Zero-point energy of ²⁰²Hg⁷⁹Br from local energies

The ²Σ⁺ state of ²⁰²Hg⁷⁹Br, not rotating and with electron spin ignored, is modelled in cm⁻¹ on the whole line by

H = −1.857 d²/dx² + V, V = 4205y² + 1140y³ + 210y⁴, y = 1 − e⁻ˣ < 1.

Here x = 2.5(r − 2.552) for a bond length r in Å, and the reduced mass 56.746 u gives the kinetic coefficient K = 1.857. V was fitted to CCSD(T)/def2-TZVPP energies from 2.40 to 2.98 Å (rms error 6 cm⁻¹ about its unrounded minimum) and made to keep a single well outside that range; the rounded numbers define H.

Enclose the lowest eigenvalue E₀, and test the spectroscopic formulas for ²⁰²Hg⁷⁹Br against it. All claims are about this model, not about experiment.

Bounds, including any figure marked "at least", are rounded outwards (lower ones down, upper ones up). Slacks and percentages come from the printed numbers.

Expanding, V = 4205(x² − 0.7289x³ + 0.2266x⁴ + …). Perturbation theory then gives levels Y₀₀ + ωₑ(v + ½) − ωₑxₑ(v + ½)², with ωₑ = 2√(1.857·4205) = 176.733528, ωₑxₑ = 1.218637 and Dunham's constant Y₀₀ = −0.058010.

A Morse curve D(y − η)² has levels (2v + 1)√(KD)(1 − η) − K(v + ½)². With D = 2670.8 and η = −0.0066, V minus that curve is about −0.11634 − 35.255y + 1534.2y² + 1140y³ + 210y⁴, which is at least −0.318 (lowest at y = 0.011). So

E₀ ≥ √(1.857·2670.8)·1.0066 − 1.857/4 − 0.318 ≥ 70.10.

For A = d/dx + W(y), H = K A†A + U with U = V − KW² + K(1 − y)dW/dy, so E₀ ≥ min U. A linear W repeats the Morse comparison. A term wy² in W would cancel the 1140y³ at w ≈ 6.46, and keeps U bounded below for |w| < √(210/1.857) = 10.6. Take

W = −0.36418 + 47.516y + 6.447y²,
U ≈ 87.9909 − 0.0246y − 2.904y² + 2.269y³ + 132.8y⁴.

U has minima 87.9749 at y = −0.109 and 87.9750 at y = 0.101, so E₀ ≥ 87.974. That removes 99.8% of the Morse bound's slack. It is still 0.031 under the best upper bound below, 88.0046380. In an uncertified grid solution the discarded K⟨A†A⟩ accounts for 3.0×10⁻⁵ cm⁻¹, and the rest is the mean of U above the bound.

From above, take φ = exp(−47.2x − 47.5e⁻ˣ). Integrating by parts, 95⟨yⁿ⁺¹⟩ = (0.6 − n)⟨yⁿ⟩ + n⟨yⁿ⁻¹⟩, so ⟨y⟩ = 0.006316, ⟨y²⟩ = 0.0104997, ⟨y³⟩ = −2.18×10⁻⁵ and ⟨y⁴⟩ = 0.000332. The kinetic energy is 1.857·47.2/2, and

E₀ ≤ ⟨H⟩ ≈ 43.8252 + 44.1513 − 0.0248 + 0.0697, at most 88.022.

The local energy Hφ/φ ≈ 88.04 − 35.28y + 15.14y² + 1140y³ + 210y⁴ has variance σ² = 8.9880. Also V ≥ 2690(y + 0.02)² − 3, which puts E₁ above 209. Temple's inequality, E₀ ≥ ⟨H⟩ − σ²/(E₁ − ⟨H⟩), then lowers ⟨H⟩ by 8.9880/(209 − 88.022) ≈ 0.0743, to E₀ ≥ 87.947.

Now multiply φ by a polynomial F(y). Any positive ψ gives Barta's bound E₀ ≥ min Hψ/ψ, which is the factorization with W = −ψ′/ψ; a linear program chooses F for it. Temple's bound uses the F of lowest energy (Ritz's). Each slack is the distance below 88.0046380, relative to the anharmonic shift |E₀ − ωₑ/2| = 0.362.

degree ≤ | Barta | slack | Temple | slack | Ritz (upper) | time
0 | −18752.88 | 5200000% | 87.947 | 16% | 88.022 | 300 ms
2 | −13691.29 | 3810000% | 87.949 | 15% | 88.022 | 400 ms
4 | −9895.94 | 2760000% | 88.00442 | 0.060% | 88.004667 | 500 ms
6 | −7290.12 | 2040000% | 88.0046343 | 0.0010% | 88.0046384 | 1.3 s
8 | −4940.80 | 1390000% | 88.0046378 | 5.5×10⁻⁵% | 88.0046380 | 1.9 s

Barta's certificate for degree ≤ 6 is F = 1 + 2.8288y + 3.29462y² + 2.02074y³ + 0.688912y⁴ + 0.12394y⁵ + 0.009211y⁶. Its local energy dips to −7185.730 at y = −4.087, −7110.849 at y = −2.832, −7290.114 at y = −2.186 and −5889.495 at y = −1.349, while φ has an rms width of 0.10 in y. Sturm's theorem shows that neither F nor (H + 7290.12)(Fφ)/φ has a root with y ≤ 1.

No Barta bound in the table passes Temple's for φ alone. For ²⁰²Hg⁷⁹Br the best enclosure is 88.0046378 ≤ E₀ ≤ 88.0046380 cm⁻¹. Hence ωₑ/2 = 88.367 is too high by at least 0.36, ωₑ/2 − ωₑxₑ/4 = 88.0621 is too high by at least 0.057 and ωₑ/2 − ωₑxₑ/4 + Y₀₀ = 88.004095 is too low by at least 0.00054.

Gaps and ratios use the printed bounds unless stated. Intermediate decimals and uncertified values are each rounded from full precision. The final lower bound is the table's at degree 8, and the worked certificates are lower rungs.